Weighted cluster bounds for the spinless t–V model on the honeycomb lattice at n = 1/3

Spinless fermions move on an infinite two-dimensional lattice with sites A and B in each cell. Each cell's bonds, with the far end's cell offset in brackets, are A–B, B–A(1,0), B–A(0,1). Each site has three bonds.

  H = Σ_bonds [−t T_ij + V n_i n_j],

with T_ij = c†_i c_j + h.c. and n_i = c†_i c_i. Here t = 1 and V = 1. There are n = 1/3 fermions per site, or 2/3 per cell, and e is the ground-state energy per site. How well do clusters of 2 to 14 sites bound e from below?

Bounds are rounded outwards (lower ones down, upper ones up), and a tiny safety margin can shift even round values. Unless stated otherwise, gaps and percentages come from the printed numbers.

Single bonds. First write H as a sum of two-site operators h.
  3 per cell: h = −T_12 + n_1 n_2. With N = 0 to 2 fermions the lowest levels are 0, −1 and 1.
A bond holds N = 2/3 on average, and the cheapest mixture has N = 0 and 1, with weights 1/3 and 2/3, so e ≥ 3/2 × [1/3 × (0) + 2/3 × (−1)] = −1.0000.

Upper bounds come from trial states. Uncorrelated sites, filled at random, have energy 1/6. A Hartree–Fock state with about equal densities on all sites gives e ≤ −0.5582. Separate strips holding 11/12 of the bonds, in matrix-product states of bond dimension 50, give e ≤ −0.5402. A gap is the distance from a lower bound to −0.5582, relative to the energy 1/6 + 0.5582 ≈ 0.7249 gained over the uncorrelated sites.

Anderson's clusters. Averaging a ground state over the lattice's symmetries keeps its energy and gives equivalent terms equal means. All sites are equivalent. So if a cluster operator h has the same total coefficient, for each type of term, as one cell of H − μ Σ n_i, then 2e − (2/3)μ = ⟨h⟩, which is at least the lowest level λ of h over all sectors of particle number. Each bound has its own best μ, and a cluster's means refer to a mixture of the lowest states of h with the right density. The table gives the lower bound on e when each total is shared equally, and when the shares are optimized. Sites are named by position, so B10 is site B of cell (1,0).
row | sites | shape | bonds | largest sector | equal weights | optimized | gap | seconds
(a) | A00 B00 A01 | path | 2 | 3 | −1.0607 | −1.0001 | 61% | <0.1
(b) | A00 B00 A01 A10 | star | 3 | 6 | −0.8051 | −0.7755 | 30% | <0.1
(c) | A01 B01 A10 B10 A11 | path | 4 | 10 | −0.8636 | −0.8322 | 38% | <0.1
(d) | A00 B00 A01 B01 A10 | tree | 4 | 10 | −0.8266 | −0.7491 | 26% | <0.1
(e) | B00 A01 B01 A10 B10 A11 | 6-ring | 6 | 20 | −0.7170 | −0.7170 | 22% | <0.1
(f) | A01 B01 A02 B10 A11 B11 | tree | 5 | 20 | −0.8311 | −0.7281 | 23% | 0.1
(g) | A00 B00 A01 B01 A10 B10 A11 | 6-ring, one dangling site | 7 | 35 | −0.7339 | −0.6968 | 19% | 0.2
(h) | A01 B01 A02 B02 B10 A11 B11 | tree | 6 | 35 | −0.7996 | −0.7158 | 22% | 0.2
(i) | A01 B01 A02 B02 B10 A11 B11 A12 | 6-ring, two dangling sites | 8 | 70 | −0.7336 | −0.6856 | 18% | 0.2
(j) | A01 B01 A02 A10 B10 A11 B11 A20 | tree | 7 | 70 | −0.7844 | −0.6928 | 19% | 0.2
(k) | A01 B01 A02 B02 B10 A11 B11 A12 A21 | 6-ring, three dangling sites | 9 | 126 | −0.7479 | −0.6782 | 17% | 0.4
(l) | B00 A01 B01 A02 B02 A10 B10 A11 B11 A12 | two 6-rings | 11 | 252 | −0.6963 | −0.6698 | 15% | 0.4
(m) | A01 B01 A02 B02 B10 A11 B11 A12 B12 A21 | 6-ring, four dangling sites | 10 | 252 | −0.7257 | −0.6675 | 15% | 0.6
(n) | A01 B01 A02 B02 A10 B10 A11 B11 A12 A20 B20 A21 | two 6-rings, two dangling sites | 13 | 924 | −0.7126 | −0.6526 | 13% | 1
(o) | B02 A11 B11 A12 B12 A13 B20 A21 B21 A22 B22 A31 | 6-ring, six dangling sites | 12 | 924 | −0.6969 | −0.6457 | 12% | 0.9
(p) | A01 B01 A02 B02 B10 A11 B11 A12 B12 A20 B20 A21 B21 A22 | three 6-rings, one dangling site | 16 | 3432 | −0.6758 | −0.6348 | 11% | 15
(q) | A02 B02 A03 A11 B11 A12 B12 A13 B20 A21 B21 A22 B22 A31 | 6-ring, eight dangling sites | 14 | 3432 | −0.7245 | −0.6443 | 12% | 3
With equal weights (c), (d), (f), (g), (h), (i), (j), (k), (m), (n), (o) and (q) each lose to some smaller cluster. Optimized, (l) with 10 sites beats every equal-weight row. At equal size, optimized (m) beats (l) and (o) beats (n) despite having fewer bonds.

Number the sites as listed, from 1. Row (b) has bonds 12 23 24. Its optimized weights, at μ = 0.03, round to
  h = −3(T_12 + T_23 + T_24)/3 + 3(n_1 n_2 + n_2 n_3 + n_2 n_4)/3 − 0.77(n_1 + n_3 + n_4)/3 + 0.71 n_2.
With 0, 1, 2, … fermions the lowest levels are about 0.00, −1.572, −1.522, −1.567, 2.94. The proved minimum gives e ≥ [−1.5716 + 0.03 × 2/3]/2 = −0.7758. A separate certificate, not shown, has less rounded coefficients, and its own minimum over all particle numbers gives −0.7755.

Row (d) has bonds 12 23 25 34. Its optimized weights, at μ = −0.4, round to
  h = −1.4(T_12 + T_25)/2 − 1.23 T_23 − 0.37 T_34 + 1.74(n_1 n_2 + n_2 n_5)/2 + 0.62 n_2 n_3 + 0.64 n_3 n_4 − 0.46(n_1 + n_5)/2 + 0.74 n_2 + 0.4 n_3 + 0.12 n_4.
The levels are about 0.00, −1.230, −1.232, −1.235, −0.24, 3.80. The proved minimum gives e ≥ [−1.2351 − 0.4 × 2/3]/2 ≥ −0.7509. A separate certificate with less rounded coefficients gives −0.7491.

Row (f) has bonds 12 23 25 45 56. Its optimized weights, at μ = −0.72, round to
  h = −1.11(T_12 + T_23 + T_45 + T_56)/4 − 1.89 T_25 + 4.43(n_1 n_2 + n_2 n_3 + n_4 n_5 + n_5 n_6)/4 − 1.43 n_2 n_5 − 0.78(n_1 + n_3 + n_4 + n_6)/4 + 2.22(n_2 + n_5)/2.
The levels are about 0.00, −0.977, −0.976, −0.940, −0.977, 0.60, 4.44. The proved minimum gives e ≥ [−0.9771 − 0.72 × 2/3]/2 ≥ −0.7286. A separate certificate with less rounded coefficients gives −0.7281.

Row (k) has bonds 12 23 26 34 48 56 67 78 79. In its certificate, at μ = −0.71, h is the sum over rows of the coefficient times the average of the operators.
operators | equal share | mean at equal shares (uncertified) | optimized coefficient, rounded
T_ij, total −3:
  T_12, T_79 | 2/9 | 0.61 | −0.28
  T_23, T_78 | 2/9 | 0.48 | −0.8
  T_26, T_67 | 2/9 | 0.45 | −1.29
  T_34, T_48 | 2/9 | 0.62 | −0.36
  T_56 | 1/9 | 0.54 | −0.27
n_i n_j, total 3:
  n_1 n_2, n_7 n_9 | 2/9 | 0.004 | 0.62
  n_2 n_3, n_7 n_8 | 2/9 | 0.06 | 0.67
  n_2 n_6, n_6 n_7 | 2/9 | 0.08 | 0.94
  n_3 n_4, n_4 n_8 | 2/9 | 0.04 | 0.34
  n_5 n_6 | 1/9 | 0.005 | 0.43
n_i, total 1.42:
  n_1, n_9 | 2/9 | 0.24 | −0.18
  n_2, n_7 | 2/9 | 0.41 | 0.6
  n_3, n_8 | 2/9 | 0.33 | 0.35
  n_4 | 1/9 | 0.45 | 0.18
  n_5 | 1/9 | 0.22 | 0.02
  n_6 | 1/9 | 0.36 | 0.45
The levels are about 0.00, −0.71, −0.883, −0.883, −0.882, −0.77, −0.41, 0.41, 1.81, 4.42. The proved minimum gives e ≥ [−0.8833 − 0.71 × 2/3]/2 ≥ −0.6784. A separate certificate with less rounded coefficients gives −0.6782. Equal weights let ⟨n_4⟩ exceed ⟨n_5⟩ by 0.23, and the optimum brings both to about 0.33.

Reweighting (k) gains 0.0697, or 37% of its gap at equal weights. By the unrounded bounds of separate runs, reweighting only n_i n_j gives 62% of that gain, only T_ij gives 30% and only n_i gives 23%. Reweighting all but n_i n_j gives 99%, all but T_ij gives 73% and all but n_i gives 83%.

The gap 0.1200 of (k) splits among the terms of H by the difference of their uncertified means:
term | coefficient per site | mean in the bound | in the best trial state | part of the gap
T_ij | −1.5 | 0.4887 | 0.4358 | 0.079
n_i n_j | 1.5 | 0.0366 | 0.0636 | 0.041

Result: −0.6348 ≤ e ≤ −0.5582, a gap of 11%. The lower bound comes from row (p), by a separate certificate that is not shown.